A sum of squares for a compass model on an infinite triangular tube

Each site has a spin ½ with Pauli matrices X, Y, Z, and a string is a product of these. H is the sum of h over all shifts of the site numbers by multiples of 3. Enclose the ground-state energy per cell, e₀, for
  (a) h = 2X₁X₂ + 2Y₁Y₃ + Z₁Z₄ + 2Z₂Z₃ + Y₂Y₅ + X₃X₆
  (b) h = −Z₁Z₂ − Y₁Y₃ − X₁X₄ − Z₂Z₃ − X₂X₅ − X₃X₆

Bounds are rounded outwards (lower ones down, upper ones up). Unless stated otherwise, percentages come from the rounded numbers as printed.

(a) Giving each term its own lowest eigenvalue, e₀ ≥ −9. The aim is to write the energy as a constant plus squares A†A, whose means cannot be negative. H is unchanged by shifts. Average the ground state over them, and write ≃ between operators that then have equal means. In A†A, two strings with real coefficients leave a cross term only if they commute, and a relative factor i reverses that. Take
  A₁ = 5Y₂Y₅ − 2X₃X₆ − 4Y₄Y₆ − 2Z₄Z₇ − 3iX₁Z₂Y₅
    A₁†A₁ = 58 − 20Y₂X₃Y₅X₆ − 40Y₂Y₄Y₅Y₆ − 20Y₂Z₄Y₅Z₇ + 30X₁X₂ + 8X₃Z₄X₆Z₇
  A₂ = 1 + 4X₃X₆ − 2X₄X₅ − Z₄Z₇ + 2iY₁Z₃X₆ − 2iZ₂Y₃X₆
    A₂†A₂ = 30 + 8X₃X₆ − 4X₄X₅ − 2Z₄Z₇ − 16X₃X₄X₅X₆ − 8X₃Z₄X₆Z₇ + 16Y₁Y₃ + 16Z₂Z₃ ≃ 30 + 8X₃X₆ − 4X₁X₂ − 2Z₁Z₄ − 16X₃X₄X₅X₆ − 8X₃Z₄X₆Z₇ + 16Y₁Y₃ + 16Z₂Z₃
  A₃ = 5 + Y₂Y₅ + X₃X₆ + 2X₄X₅ + 2Y₄Y₆ + Z₄Z₇ + 2Z₅Z₆
    A₃² = 40 + 10Y₂Y₅ + 10X₃X₆ + 20X₄X₅ + 20Y₄Y₆ + 10Z₄Z₇ + 20Z₅Z₆ + 2Y₂X₃Y₅X₆ + 4Y₂Y₄Y₅Y₆ + 2Y₂Z₄Y₅Z₇ + 4X₃X₄X₅X₆ + 2X₃Z₄X₆Z₇ + 4Z₄Z₅Z₆Z₇ ≃ 40 + 10Y₂Y₅ + 10X₃X₆ + 20X₁X₂ + 20Y₁Y₃ + 10Z₁Z₄ + 20Z₂Z₃ + 2Y₂X₃Y₅X₆ + 4Y₂Y₄Y₅Y₆ + 2Y₂Z₄Y₅Z₇ + 4X₃X₄X₅X₆ + 2X₃Z₄X₆Z₇ + 4Z₁Z₂Z₃Z₄
  A₄ = 2Z₁Z₄ − 2Z₂Z₃ + iZ₁Y₄X₅ + iX₂Z₃Y₅
    A₄†A₄ = 10 − 8Z₁Z₂Z₃Z₄ + 4X₄X₅ + 4Y₂Y₅ ≃ 10 − 8Z₁Z₂Z₃Z₄ + 4X₁X₂ + 4Y₂Y₅
Let W = 2A₁†A₁ + 5A₂†A₂ + 20A₃² + 10A₄†A₄, and compare it with the energy term by term:
operator | coefficient in W | in 240h
X₁X₂ | 2·30 + 5·(−4) + 20·20 + 10·4 = 480 | 480
Y₁Y₃ | 5·16 + 20·20 = 480 | 480
Z₁Z₄ | 5·(−2) + 20·10 = 190 | 240
Z₂Z₃ | 5·16 + 20·20 = 480 | 480
Y₂Y₅ | 20·10 + 10·4 = 240 | 240
X₃X₆ | 5·8 + 20·10 = 240 | 240
Y₂X₃Y₅X₆ | 2·(−20) + 20·2 = 0 | 0
Y₂Y₄Y₅Y₆ | 2·(−40) + 20·4 = 0 | 0
Y₂Z₄Y₅Z₇ | 2·(−20) + 20·2 = 0 | 0
X₃Z₄X₆Z₇ | 2·8 + 5·(−8) + 20·2 = 16 | 0
X₃X₄X₅X₆ | 5·(−16) + 20·4 = 0 | 0
Z₁Z₂Z₃Z₄ | 20·4 + 10·(−8) = 0 | 0
1 | 2·58 + 5·30 + 20·40 + 10·10 = 1166 | 0
So 240h ≃ W − 1166 + 50Z₁Z₄ − 16X₃Z₄X₆Z₇. As ⟨W⟩ ≥ 0 and no string's mean exceeds 1 in size, e₀ ≥ (−1166 − 50 − 16)/240 = −77/15 ≥ −5.1334.

For an upper bound, take these blocks side by side (unnormalized, with Z = 1 on ↑), repeated every six sites:
  (1 + i)|↑↑↑⟩ + (−1 + i)|↑↑↓⟩ + (−1 − i)|↑↓↑⟩ + (−1 + i)|↑↓↓⟩ + 3|↓↑↑⟩ + 5|↓↑↓⟩ + (1 − 5i)|↓↓↑⟩ − 3i|↓↓↓⟩ on sites 1, 2 and 3, with ⟨Z₁⟩ = −61/77, ⟨Y₂⟩ = −60/77, ⟨X₃⟩ = 60/77, ⟨X₁X₂⟩ = −30/77, ⟨Y₁Y₃⟩ = −34/77, ⟨Z₂Z₃⟩ = −3/7
  −3i|↑↑↑⟩ + 5i|↑↑↓⟩ + 5|↑↓↑⟩ − 3|↑↓↓⟩ + (−1 − i)|↓↑↑⟩ + (1 − i)|↓↑↓⟩ + (1 + i)|↓↓↑⟩ + (1 − i)|↓↓↓⟩ on sites 4, 5 and 6, with ⟨Z₄⟩ = ⟨Y₅⟩ = 15/19, ⟨X₆⟩ = −15/19, ⟨X₄X₅⟩ = ⟨Y₄Y₆⟩ = ⟨Z₅Z₆⟩ = −8/19
A term's mean is the product of its parts' means in the blocks. The terms of h and of its shift by 3 give e₀ ≤ [2·(−30/77) + 2·(−34/77) + (−61/77)·(15/19) + 2·(−3/7) + (−60/77)·(15/19) + (60/77)·(−15/19) + 2·(−8/19) + 2·(−8/19) + (15/19)·(−61/77) + 2·(−8/19) + (15/19)·(−60/77) + (−15/19)·(60/77)]/2 = −6406/1463 ≤ −4.3786.

Hence −5.1334 ≤ e₀ ≤ −4.3786, a gap of 17% of the trial energy's depth below the spectrum's mean (at 0). A ring of 12 sites gives −4.588 (uncertified). Of the unrounded lower bound's slack in that ring, in shares rounded to add up, the squares in turn hold 18%, 15%, 23%, 20%, and the leftover terms 24%.

(b) Term by term, e₀ ≥ −6. Average as before. Take
  A₁ = 4 − 6X₁X₄ + 2X₄X₇ − 3iY₁Z₂X₄ + 2iZ₁Y₃X₄ − iY₄Z₅X₇
    A₁†A₁ = 70 − 48X₁X₄ + 16X₄X₇ − 24X₁X₇ − 36Z₁Z₂ − 24Y₁Y₃ − 12X₁Z₄Z₅X₇ + 4Z₄Z₅ ≃ 70 − 32X₁X₄ − 24X₁X₇ − 32Z₁Z₂ − 24Y₁Y₃ − 12X₁Z₄Z₅X₇
  A₂ = 4 − 6Z₄Z₅ − X₄X₇ + iY₂Z₃X₅ + 3iX₁Y₄Z₅ − 2iX₄Z₅Y₆ + 2iY₄Z₅X₇
    A₂†A₂ = 71 − 44Z₄Z₅ − 32X₄X₇ + 12Y₂Z₃Z₄Y₅ − 36X₁X₄ − 24Y₄Y₆ + 6X₁Z₄Z₅X₇ + 12X₁X₇ ≃ 71 − 44Z₁Z₂ − 68X₁X₄ + 12Y₂Z₃Z₄Y₅ − 24Y₁Y₃ + 6X₁Z₄Z₅X₇ + 12X₁X₇
  A₃ = 6 − 3Y₁Y₃ − 3Z₂Z₃ − 5X₃X₆
    A₃² = 79 − 36Y₁Y₃ − 36Z₂Z₃ − 60X₃X₆
  A₄ = 9X₂ − 10X₅ + 4iY₂Z₃ − 3iZ₄Y₅
    A₄†A₄ = 206 − 180X₂X₅ − 72Z₂Z₃ − 60Z₄Z₅ − 24Y₂Z₃Z₄Y₅ ≃ 206 − 180X₂X₅ − 72Z₂Z₃ − 60Z₁Z₂ − 24Y₂Z₃Z₄Y₅
Let W = A₁†A₁ + 2A₂†A₂ + 3A₃² + A₄†A₄:
operator | in W | in 180h
Z₁Z₂ | −32 + 2·(−44) − 60 = −180 | −180
Y₁Y₃ | −24 + 2·(−24) + 3·(−36) = −180 | −180
X₁X₄ | −32 + 2·(−68) = −168 | −180
Z₂Z₃ | 3·(−36) − 72 = −180 | −180
X₂X₅ | −180 | −180
X₃X₆ | 3·(−60) = −180 | −180
X₁X₇ | −24 + 2·12 = 0 | 0
X₁Z₄Z₅X₇ | −12 + 2·6 = 0 | 0
Y₂Z₃Z₄Y₅ | 2·12 − 24 = 0 | 0
1 | 70 + 2·71 + 3·79 + 206 = 655 | 0
So 180h ≃ W − 655 − 12X₁X₄. Thus e₀ ≥ (−655 − 12)/180 = −667/180 ≥ −3.7056.

For an upper bound, take the state, repeated every three sites:
  5|↑↑↑⟩ + 3|↑↑↓⟩ + 3|↑↓↑⟩ + 3|↑↓↓⟩ − 3|↓↑↑⟩ − 3|↓↑↓⟩ − 3|↓↓↑⟩ − 5|↓↓↓⟩ on sites 1, 2 and 3, with ⟨X₁⟩ = −12/13, ⟨X₂⟩ = ⟨X₃⟩ = 12/13, ⟨Y₁Y₃⟩ = 3/13, ⟨Z₁Z₂⟩ = ⟨Z₂Z₃⟩ = 4/13
This gives ⟨h⟩ = −4/13 − 3/13 − (−12/13)·(−12/13) − 4/13 − (12/13)·(12/13) − (12/13)·(12/13) = −575/169 ≤ −3.4023.

Hence −3.7056 ≤ e₀ ≤ −3.4023, a gap of 8.9% of the trial energy's depth below the spectrum's mean (at 0). A ring of 12 sites gives −3.452. The squares hold 10%, 18%, 44%, 22%, and the leftover terms 6%.